100 spins with all-to-all anisotropic exchange: bounds from sums of squares

100 spins ½ in a fully symmetric state have antiferromagnetic couplings along x and antiferromagnetic ones along y, in a field (20, 0, 100). On the 101 states of S = 50, with [S_x, S_y] = iS_z,
H = S_x² + 2 S_y² − 20 S_x − 100 S_z.
Bound the lowest eigenvalue E.

Bounds are rounded outwards (lower ones down, upper ones up). Gaps and percentages come from the printed numbers, unless stated otherwise.

A coherent state along the unit vector n has ⟨S_x²⟩ = 2475 n_x² + 25, so ⟨H⟩ = 2475 n_x² + 4950 n_y² − 1000 n_x − 5000 n_z + 75. At n = (0.1, 0, √0.99), E ≤ −4975.18. At the unrounded minimum the curvatures of ⟨H⟩/S are 198.5 and 298.5, so harmonic fluctuations would lower its −4975.187 by (√298.5 − √198.5)²/4, to −4977.728 (uncertified). With m the projection on the unrounded best n, the states m = 49 and 48 lie 249 and 494 above m = 50, and |⟨50|H|48⟩| ≈ 35.5. Mixing m ≥ 48 gives E ≤ −4977.729 and m ≥ 46 gives E ≤ −4977.768.

Berezin–Lieb. H is an integral over coherent-state projectors, which resolve the identity, of a function found by S_x → 51 n_x and S_x² → 51·51.5 n_x² − 25.5. So E is at least that function's minimum on the sphere. The function is 2626.5 n_x² + 5253 n_y² − 1020 n_x − 5100 n_z − 76.5. Adding 2563.464 (n² − 1) and completing squares, E ≥ −76.5 − 2563.464 − 510²/5189.964 − 2550²/2563.464 ≥ −5226.69.

Real squares. Adding 0.995 times the Casimir S_x² + S_y² + S_z² = 2550 gives H + 2537.25 = 1.995 S_x² + 2.995 S_y² + 0.995 S_z² − 20 S_x − 100 S_z. Completing each square, E ≥ −2537.25 − 10²/1.995 − 50²/0.995 ≥ −5099.94. Equality would need the sharp values S_x ≈ 5.01, S_y = 0 and S_z ≈ 50.3, against ΔS_x ΔS_y ≥ |⟨S_z⟩|/2 ≈ 25.15.

Complex squares are positive too, and bring in the commutators:
A = 1.981 S_x + 2.424 iS_y − 9.9395, A†A = 3.924361 S_x² + 5.875776 S_y² − 39.380299 S_x − 4.801944 S_z + 98.79366025,
B = 0.981 S_z − 0.121 iS_y − 48.788, B†B = 0.014641 S_y² + 0.962361 S_z² − 0.118701 S_x − 95.722056 S_z + 2380.268944.
With 0.981 times the Casimir,
H + 2501.55 = 1.981 S_x² + 2.981 S_y² + 0.981 S_z² − 20 S_x − 100 S_z = A†A/1.981 + B†B/0.981 + r S_y² − 9.9395²/1.981 − 48.788²/0.981,
where r = 2.981 − 2.424²/1.981 − 0.121²/0.981 ≈ 9.8×10⁻⁶ > 0. So E ≥ −2501.55 − 9.9395²/1.981 − 48.788²/0.981 ≥ −4977.791.

Diagonalization gives E ≤ −4977.76892, which is about 2.58 below the best coherent state's −4975.187. Gaps are shares of that 2.58. The ground state's unrounded moments give ⟨A†A/1.981⟩ ≈ 0.00029, ⟨B†B/0.981⟩ ≈ 0.021 and ⟨r S_y²⟩ ≈ 0.00020. The harmonic estimate is too high by 1.6%. The best sums of squares of polynomials of degree d in the spin give these bounds, beside the (uncertified) moments of their dual solutions. Each row has its own certificate, which isn't printed, so d = 1 can beat the rounded squares above.
d | operators | E ≥ | gap | ⟨S_x²⟩ | ⟨S_y²⟩ | ⟨S_z²⟩ | ⟨S_x⟩ | ⟨S_z⟩ | time
1 | 4 | −4977.79036 | 0.83% | 55.61 | 20.32 | 2474.07 | 5.02 | 49.74 | 30 ms
2 | 9 | −4977.76893 | 0.00039% | 55.55 | 20.36 | 2474.09 | 5.02 | 49.74 | 70 ms
exact | – | −4977.76893 | – | 55.55 | 20.36 | 2474.09 | 5.02 | 49.74 | –

For other spins, with the linear terms multiplied by S/50, the energy, that scale and each method's gap are below. The row S = 50 uses the figures above, and the others unrounded ones.
S | E ≤ | scale | Berezin–Lieb | real squares | d = 1 | d = 2
25/2 | −297.58 | 0.649 | 9758% | 4676% | 3.3% | ≤0.01%
25 | −1226.40 | 1.29 | 9682% | 4714% | 1.7% | ≤0.01%
50 | −4977.76 | 2.58 | 9648% | 4735% | 0.83% | 0.00039%
100 | −20055.40 | 5.16 | 9623% | 4742% | 0.42% | ≤0.01%